Rotating before bounding: a compass model in a field on a star with three arms

Each site has a spin ½ with Pauli matrices X, Y, Z, and a string is a product of these. Enclose the lowest eigenvalue E₀ of
  (a) H = −2X₁X₂ − 2Z₁Z₃ − 2Y₁Y₄ − Z₁ − Z₂ − Z₃ − Z₄
  (b) H = −3X₁X₂ − 3Y₁Y₃ − 3Z₁Z₄ − 2Z₁ − 2Z₂ − 2Z₃ − 2Z₄

Bounds, including intermediate ones, are rounded outwards (lower ones down, upper ones up). Percentages come from the rounded numbers as printed.

(a) A sum Σ aP of mutually anticommuting strings squares to Σ a², so it is at least −√(Σ a²). Splitting the terms into such groups,
  −2X₁X₂ − 2Z₁Z₃ − 2Y₁Y₄ ≥ −√(4 + 4 + 4) = −2√3
  −Z₁ − Z₂ − Z₃ − Z₄ ≥ −4 (term by term)
and E₀ ≥ −4 − 2√3 ≥ −7.4642.

A unitary U = exp(iθG/2) keeps the spectrum but changes this bound, so G and θ can be chosen to improve it. A string P that anticommutes with G becomes U†PU = cP + i·sPG, where c = cos θ and s = sin θ. G = Y₁X₂ with c = 0.96, s = 0.28 sends
  −2X₁X₂ → −1.92X₁X₂ + 0.56Z₁, −2Z₁Z₃ → −1.92Z₁Z₃ − 0.56X₁X₂Z₃, −Z₁ → −0.96Z₁ − 0.28X₁X₂, −Z₂ → −0.96Z₂ + 0.28Y₁Y₂
and gives H′ = −2.2X₁X₂ − 0.4Z₁ − 1.92Z₁Z₃ − 0.56X₁X₂Z₃ − 2Y₁Y₄ − 0.96Z₂ + 0.28Y₁Y₂ − Z₃ − Z₄.
G = Y₁X₄ with c = 0.96, s = −0.28 sends
  −2.2X₁X₂ → −2.112X₁X₂ − 0.616Z₁X₂X₄, −0.4Z₁ → −0.384Z₁ + 0.112X₁X₄, −1.92Z₁Z₃ → −1.8432Z₁Z₃ + 0.5376X₁Z₃X₄, −0.56X₁X₂Z₃ → −0.5376X₁X₂Z₃ − 0.1568Z₁X₂Z₃X₄, −2Y₁Y₄ → −1.92Y₁Y₄ + 0.56Z₄, −Z₄ → −0.96Z₄ − 0.28Y₁Y₄
and gives H″ = −2.112X₁X₂ − 0.616Z₁X₂X₄ − 0.384Z₁ + 0.112X₁X₄ − 1.8432Z₁Z₃ + 0.5376X₁Z₃X₄ − 0.5376X₁X₂Z₃ − 0.1568Z₁X₂Z₃X₄ − 2.2Y₁Y₄ − 0.4Z₄ − 0.96Z₂ + 0.28Y₁Y₂ − Z₃.

Grouping again,
  −0.384Z₁ + 0.28Y₁Y₂ + 0.5376X₁Z₃X₄ ≥ −0.718
  −2.112X₁X₂ − 1.8432Z₁Z₃ − 2.2Y₁Y₄ ≥ −3.564
  −0.96Z₂ − 0.5376X₁X₂Z₃ − 0.616Z₁X₂X₄ ≥ −1.261
  −Z₃ ≥ −1
  0.112X₁X₄ − 0.1568Z₁X₂Z₃X₄ − 0.4Z₄ ≥ −0.444
so E₀ ≥ −6.987.

For an upper bound, use the original H and take these blocks side by side (unnormalized, with Z = 1 on ↑):
  4|↑↑↑⟩ − |↓↑↓⟩ + |↓↓↑⟩ on sites 1, 2 and 4, with ⟨Z₁⟩ = 7/9, ⟨Z₂⟩ = ⟨Z₄⟩ = 8/9, ⟨X₁X₂⟩ = ⟨Y₁Y₄⟩ = 4/9
  |↑⟩ on site 3, with ⟨Z₃⟩ = 1
A term's mean is the product of its parts' means in the blocks. This gives ⟨H⟩ = −2·(4/9) − 2·(7/9) − 2·(4/9) − 7/9 − 8/9 − 1 − 8/9 = −62/9 ≤ −6.8888.

Hence −6.987 ≤ E₀ ≤ −6.8888, a gap of 1.4% of the trial energy's depth below the spectrum's mean (at 0). Numerically (uncertified) E₀ ≈ −6.8990, so the lower bound has 90% of the slack.

(b) Grouping the terms,
  −3X₁X₂ − 3Y₁Y₃ − 3Z₁Z₄ ≥ −√(9 + 9 + 9) = −3√3
  −2Z₁ − 2Z₂ − 2Z₃ − 2Z₄ ≥ −8 (term by term)
and E₀ ≥ −8 − 3√3 ≥ −13.1962.

G = Y₁X₂ with c = 0.96, s = 0.28 sends
  −3X₁X₂ → −2.88X₁X₂ + 0.84Z₁, −3Z₁Z₄ → −2.88Z₁Z₄ − 0.84X₁X₂Z₄, −2Z₁ → −1.92Z₁ − 0.56X₁X₂, −2Z₂ → −1.92Z₂ + 0.56Y₁Y₂
and gives H′ = −3.44X₁X₂ − 1.08Z₁ − 3Y₁Y₃ − 2.88Z₁Z₄ − 0.84X₁X₂Z₄ − 1.92Z₂ + 0.56Y₁Y₂ − 2Z₃ − 2Z₄.
G = Y₁X₃ with c = 0.96, s = −0.28 sends
  −3.44X₁X₂ → −3.3024X₁X₂ − 0.9632Z₁X₂X₃, −1.08Z₁ → −1.0368Z₁ + 0.3024X₁X₃, −3Y₁Y₃ → −2.88Y₁Y₃ + 0.84Z₃, −2.88Z₁Z₄ → −2.7648Z₁Z₄ + 0.8064X₁X₃Z₄, −0.84X₁X₂Z₄ → −0.8064X₁X₂Z₄ − 0.2352Z₁X₂X₃Z₄, −2Z₃ → −1.92Z₃ − 0.56Y₁Y₃
and gives H″ = −3.3024X₁X₂ − 0.9632Z₁X₂X₃ − 1.0368Z₁ + 0.3024X₁X₃ − 3.44Y₁Y₃ − 1.08Z₃ − 2.7648Z₁Z₄ + 0.8064X₁X₃Z₄ − 0.8064X₁X₂Z₄ − 0.2352Z₁X₂X₃Z₄ − 1.92Z₂ + 0.56Y₁Y₂ − 2Z₄.

Grouping again,
  −1.0368Z₁ + 0.56Y₁Y₂ + 0.8064X₁X₃Z₄ ≥ −1.428
  −3.3024X₁X₂ − 3.44Y₁Y₃ − 2.7648Z₁Z₄ ≥ −5.513
  −1.92Z₂ − 0.9632Z₁X₂X₃ − 0.8064X₁X₂Z₄ ≥ −2.295
  0.3024X₁X₃ − 1.08Z₃ − 0.2352Z₁X₂X₃Z₄ ≥ −1.146
  −2Z₄ ≥ −2
so E₀ ≥ −12.382.

For an upper bound, use the original H and take these blocks side by side:
  5|↑↑↑⟩ − |↓↑↓⟩ + |↓↓↑⟩ on sites 1, 2 and 3, with ⟨Z₁⟩ = 23/27, ⟨Z₂⟩ = ⟨Z₃⟩ = 25/27, ⟨X₁X₂⟩ = ⟨Y₁Y₃⟩ = 10/27
  |↑⟩ on site 4, with ⟨Z₄⟩ = 1
This gives ⟨H⟩ = −3·(10/27) − 3·(10/27) − 3·(23/27) − 2·(23/27) − 2·(25/27) − 2·(25/27) − 2 = −329/27 ≤ −12.1851.

Hence −12.382 ≤ E₀ ≤ −12.1851, a gap of 1.6% of the trial energy's depth below the spectrum's mean (at 0). Numerically E₀ ≈ −12.1854, so the lower bound has over 99% of the slack.